A donor in a prolate valley and a parabolic well

The masses along x, y and z are 1, 1 and 2. In effective atomic units H = ½p_x² + ½p_y² + 0.25p_z² + 0.0025z² − 1/r. Enclose E, the lowest level with L_z = m = 0 and even parity under z → −z, in the 3D continuum.

Bounds are rounded outwards (lower ones down, upper ones up), and each ε up to which W ≥ 0 is proved is rounded down. Gaps and percentages come from the printed numbers.

Without the attraction the spectrum starts at E₀ = 0.025, the zero-point energy of the well.

Lowering every inverse mass to 0.5 and dropping the harmonic term leaves a Coulomb level with n = 1, so E ≥ −1/(2·0.5·1²) ≥ −1.0000. The kinetic energy contains 0.25(p_x² + p_y² + p_z²) and 0.25(p_x² + p_y²). Each can take part of the charge, as a Coulomb problem in 3 and 2 dimensions with n ≥ 1 and 1/2. Shares in the ratio 0.5 : 0.125 give E ≥ −1/1.25 ≥ −0.8000. From above, the trial function e^(−λr) with nℓ = 1s has ⟨H⟩ = (5/12)λ² − λ + 0.0025/λ², and λ = 1.2 gives E ≤ −0.5982.

To prove E ≥ ε, show that H − ε has no negative eigenvalue. For a share t of the kinetic energy, write H − ε = [t(p² + λ²)/2 − 1/r] + W. The bracket is diagonal in the Sturmians, which are Coulomb functions with the common exponent λ and ⟨1/r⟩ = 1. Its entries are tλn − 1, with n = radial nodes + ℓ + 1, so only the first few are negative. W is a sum of squares ‖Xψ‖². Projecting each Xψ on a few Sturmians can only lower it, and leaves a finite matrix (Bazley–Fox).

Take t = 0.5, λ = 1.65 and ε = −0.6807, so that W = 0.25(p_x² + p_y²) + 0.0025z² + 0.000075. Drop the last term, which is positive. Let c₁ to c₈ be ψ's coefficients on (nℓ) = 1s, 2s, 3s, 3d, 4s, 4d, 5s, 5d. The bracket is nonnegative on all others, and on these it gives
  −0.175c₁² + 0.65c₂² + 1.475c₃² + 1.475c₄² + 2.3c₅² + 2.3c₆² + 3.125c₇² + 3.125c₈².
Projected on n ≤ 3, the term in p_x² + p_y² adds
  0.2475(c₁ + (√2/3)c₂ − (√3/3)c₃ + (√6/3)c₄ − (1/3)c₅ + (1/3)c₆)²
  + 0.2750(c₂ − (√2/2)c₅ + (√2/2)c₆)².
The term in z² adds
  5.565e-4(c₁ − (3√2/2)c₂ + √3 c₃ + √6 c₄ − (1/2)c₅ − c₆)²
  + 0.001391(c₂ − √6 c₃ − (4√3/5)c₄ + (3√2/2)c₅ + (9√2/5)c₆ − (√10/5)c₇ − (2√7/5)c₈)².
The sum has the diagonal 0.0731, 0.984, 1.57, 1.65, 2.47, 2.47, 3.13, 3.13. Eliminating c₈ down to c₁ gives the pivots 3.13, 3.13, 2.47, 2.46, 1.64, 1.56, 0.936, 0.026. With no negative pivots, E ≥ −0.6807.

Now every square is projected on n ≤ N + 1 and ℓ ≤ max ℓ + 1. The upper bound is Rayleigh–Ritz's on n ≤ N, with its own λ, and both are checked in interval arithmetic.
N | max ℓ | functions | λ | t | lower | upper | gap/binding | seconds, given λ
1 | 0 | 1 | 1.7 | 0.46 | −0.683 | −0.598 | 0.13 | 0.03
2 | 1 | 2 | 1.6 | 0.49 | −0.651 | −0.598 | 0.082 | 0.03
3 | 2 | 4 | 1.6 | 0.49 | −0.633 | −0.6177 | 0.024 | 0.03
5 | 4 | 9 | 1.6 | 0.48 | −0.6241 | −0.61932 | 0.0074 | 0.03
7 | 6 | 16 | 1.6 | 0.48 | −0.6216 | −0.61952 | 0.0032 | 0.03
10 | 9 | 30 | 1.6 | 0.48 | −0.62041 | −0.619573 | 0.0013 | 0.03
14 | 13 | 56 | 1.6 | 0.48 | −0.61993 | −0.619587 | 5.3e-4 | 0.03
20 | 17 | 108 | 1.6 | 0.48 | −0.61972 | −0.619590 | 2.0e-4 | 0.04
28 | 21 | 198 | 1.6 | 0.48 | −0.619642 | −0.6195914 | 7.8e-5 | 0.07
40 | 27 | 378 | 1.6 | 0.48 | −0.619610 | −0.6195915 | 2.9e-5 | 0.2
55 | 35 | 684 | 1.6 | 0.48 | −0.6195988 | −0.6195915 | 1.1e-5 | 1
The binding energy obeys 0.6445915 ≤ E₀ − E ≤ 0.6445988, and relative gaps use its lower end. The earlier lower bounds fall short of the best upper one by 59% (heaviest mass), 28% (split charge) and 9.5% (the worked projection).

At N = 28 and ε = −0.619642, W = 0.26(p_x² + p_y²) + 0.01|p_z − 0.1iz|² + 0.0024z² + 0.006242. Without the term in p_x² + p_y², the bound is −1.03; without |p_z − 0.1iz|², the bound is −0.6262; without z², the bound is −0.6208.

Keeping only the lowest angular momenta, at N = 28 and the same λ, with t searched afresh:
max ℓ | its weight in ψ at N = 55 (uncertified) | lower | upper
0 | 0.98173 | −0.6266 | −0.598
2 | 0.01795 | −0.61978 | −0.61900
4 | 3.1e-4 | −0.619645 | −0.619577
6 | 5.7e-6 | −0.619642 | −0.6195911
8 | 1.1e-7 | −0.619642 | −0.6195914

At N = 28 and λ = 1.6, a small t leaves more Sturmians with tλn < 1, and a large t makes W ≥ 0 fail sooner:
t | 1/(tλ) | W ≥ 0 is proved up to ε = | lower
0.05 | 12.5 | −0.0415 | −0.6222
0.1 | 6.25 | −0.1080 | −0.62025
0.3 | 2.08 | −0.3740 | −0.61972
0.48 | 1.30 | −0.6134 | −0.619642

The best Ritz function's moments (uncertified), with the first trial's in brackets, are ⟨1/r⟩ ≈ 1.24 (1.20), ⟨x² + y²⟩ ≈ 1.53 (1.39), ⟨z²⟩ ≈ 0.445 (0.694), ⟨p_x² + p_y²⟩ ≈ 0.882 (0.960) and ⟨p_z²⟩ ≈ 0.728 (0.480).

Other levels, bounded the same way:
sector | level | lower | upper | level − E ≥ | ≤
m = 1, even in z | 1 | −0.13491 | −0.13489 | 0.48468 | 0.48471
m = 2, even in z | 1 | −0.04638 | −0.04637 | 0.57321 | 0.57323

Varying the coefficient of z²:
coefficient of z² | E₀ | binding at least | at most
0.0004 | 0.01 | 0.63053 | 0.63056
0.0016 | 0.02 | 0.63999 | 0.64002
0.0025 | 0.025 | 0.64459 | 0.64460
0.0064 | 0.04 | 0.65787 | 0.65790